A donor with 55 nuclei, in a field

An electron spin 1/2 has H = 600 Sᶻ + Σ A S·I (model values, MHz) with 1 × ⁷⁵As (I = 3/2, A = 24), 6 × ²⁹Si (I = 1/2, A = 8), 24 × ²⁹Si (I = 1/2, A = 5) and 24 × ²⁹Si (I = 1/2, A = 2). Bound the lowest energy E at M = Sᶻ + Σ Iᶻ = −17, 0 and 20.

Bounds are rounded outwards (lower ones down, upper ones up), and the pieces' minima and the coefficients in Hψ/ψ are rounded down. Gains and percentages come from the printed bounds.

A star of bonds has no sign problem, so by Perron–Frobenius each group's total spin K is maximal in the lowest state, K = (3/2, 3, 12, 12). Give each a piece A S·K + βSᶻ − μm, with m = Sᶻ + Kᶻ. These sum to H − μM if Σβ = 600 + 3μ, and then E ≥ μM + the sum of their minima. Their lower Breit–Rabi levels are −A/4 − μm − ½√(A²(K+½)² + 2Aβm + β²), or AK/2 ± β/2 − μm in the stretched states m = ±(K+½). With μ = 0, β = (290, 129, 130, 51) gives E ≥ −164.370 − 77.142 − 95.797 − 37.823 = −375.132 at every M.

Barta's bound is E ≥ min Hψ/ψ for any ψ > 0, with the off-diagonal elements made negative. View a group as 2K qubits with n up, and take ψ = Π zⁿ. To the diagonal energy, flip-flops add −Σ|A|z(2K − n)/2 with the electron up, and −Σ|A|n/(2z) with it down.

M = −17. The basis state Sᶻ = −1/2, Kᶻ = (3/2, 3, −9, −12) gives E ≤ −(600 + 24×3/2 + 8×3 − 5×9 − 2×12)/2 = −295.5. With μ = −3 the minima are:
  A = 24, β = 202, at m = 1: −6 + 3 − ½√(48² + 9696 + 202²) ≥ −117.896
  A = 8, β = 87, at m = 5/2: −2 + 7.5 − ½√(28² + 3480 + 87²) ≥ −48.890
  A = 5, β = 269, at m = −19/2: −1.25 − 28.5 − ½√(62.5² − 25555 + 269²) ≥ −142.347
  A = 2, β = 33, at m = −25/2 (stretched): 12 − 16.5 − 37.5 ≥ −42.000
So E ≥ −117.896 − 48.890 − 142.347 − 42.000 + 51 = −300.133. With z = (6.7, 6.7, 2.3, 0.39), Hψ/ψ is at least:
  electron up, Σn = 11: −321.36 + 92.4n₁ + 30.8n₂ + 8.25n₃ + 1.39n₄, least at (0, 0, 0, 11): −306.07
  electron down, Σn = 12: −228 − 13.792n₁ − 4.598n₂ − 3.587n₃ − 3.565n₄, least at (3, 6, 3, 0): −307.725
So E ≥ −307.725 by Barta. Diagonalizing 448 states certifies [−297.3588, −297.3587], with ⟨Kᶻ⟩ ≈ (1.49, 2.87, −8.87, −11.98).

M = 0. The basis state Sᶻ = −1/2, Kᶻ = (3/2, 3, 8, −12) gives E ≤ −(600 + 24×3/2 + 8×3 + 5×8 − 2×12)/2 = −338. With μ = −2.16 the minima are:
  A = 24, β = 210, at m = 1: −6 + 2.16 − ½√(48² + 10080 + 210²) ≥ −122.672
  A = 8, β = 89, at m = 5/2: −2 + 5.4 − ½√(28² + 3560 + 89²) ≥ −51.974
  A = 5, β = 252, at m = 15/2: −1.25 + 16.2 − ½√(62.5² + 18900 + 252²) ≥ −131.944
  A = 2, β = 42.52, at m = −23/2: −0.5 − 24.84 − ½√(25² − 1955.92 + 42.52²) ≥ −36.261
So E ≥ −122.672 − 51.974 − 131.944 − 36.261 = −342.851. With z = (5.6, 5.6, 5.6, 1), Hψ/ψ is at least:
  electron up, Σn = 28: −468 + 79.2n₁ + 26.4n₂ + 16.5n₃ + 2n₄, least at (0, 0, 4, 24): −354
  electron down, Σn = 29: −228 − 14.143n₁ − 4.715n₂ − 2.947n₃ − 2n₄, least at (3, 6, 20, 0): −357.659
So E ≥ −357.659 by Barta. Diagonalizing 1292 states certifies [−339.8894, −339.8893], with ⟨Kᶻ⟩ ≈ (1.49, 2.95, 8.03, −11.97).

M = 20. The basis state Sᶻ = −1/2, Kᶻ = (3/2, 3, 12, 4) gives E ≤ −(600 + 24×3/2 + 8×3 + 5×12 + 2×4)/2 = −364. With μ = −0.94 the minima are:
  A = 24, β = 244.18, at m = 1: −6 + 0.94 − ½√(48² + 11720.64 + 244.18²) ≥ −140.752
  A = 8, β = 106, at m = 5/2: −2 + 2.35 − ½√(28² + 4240 + 106²) ≥ −63.408
  A = 5, β = 101, at m = 23/2: −1.25 + 10.81 − ½√(62.5² + 11615 + 101²) ≥ −70.631
  A = 2, β = 146, at m = 7/2: −0.5 + 3.29 − ½√(25² + 2044 + 146²) ≥ −74.646
So E ≥ −140.752 − 63.408 − 70.631 − 74.646 − 18.8 = −368.237. With z = (9.13, 14.8, 24.3, 62.3), Hψ/ψ is at least:
  electron up, Σn = 48: −3409.08 + 121.56n₁ + 63.2n₂ + 63.25n₃ + 63.3n₄, least at (0, 6, 24, 18): −372.48
  electron down, Σn = 49: −228 − 13.315n₁ − 4.271n₂ − 2.603n₃ − 1.017n₄, least at (3, 6, 24, 16): −372.315
So E ≥ −372.48 by Barta. Diagonalizing 280 states certifies [−365.1954, −365.1953], with ⟨Kᶻ⟩ ≈ (1.50, 3.00, 11.97, 4.03).

Each bound's distance from the upper end of E's enclosure, relative to that end's gain below the basis state. The last two bounds optimize a log ψ that is quadratic in the n's:
M | gain | pieces | Barta | quadratic, lower | quadratic, upper
−17 | 1.8587 | 149% | 558% | −298.20 (45%) | −297.3496 (0.49%)
0 | 1.8893 | 157% | 941% | −340.61 (38%) | −339.8852 (0.22%)
20 | 1.1953 | 254% | 609% | −365.82 (52%) | −365.1943 (0.084%)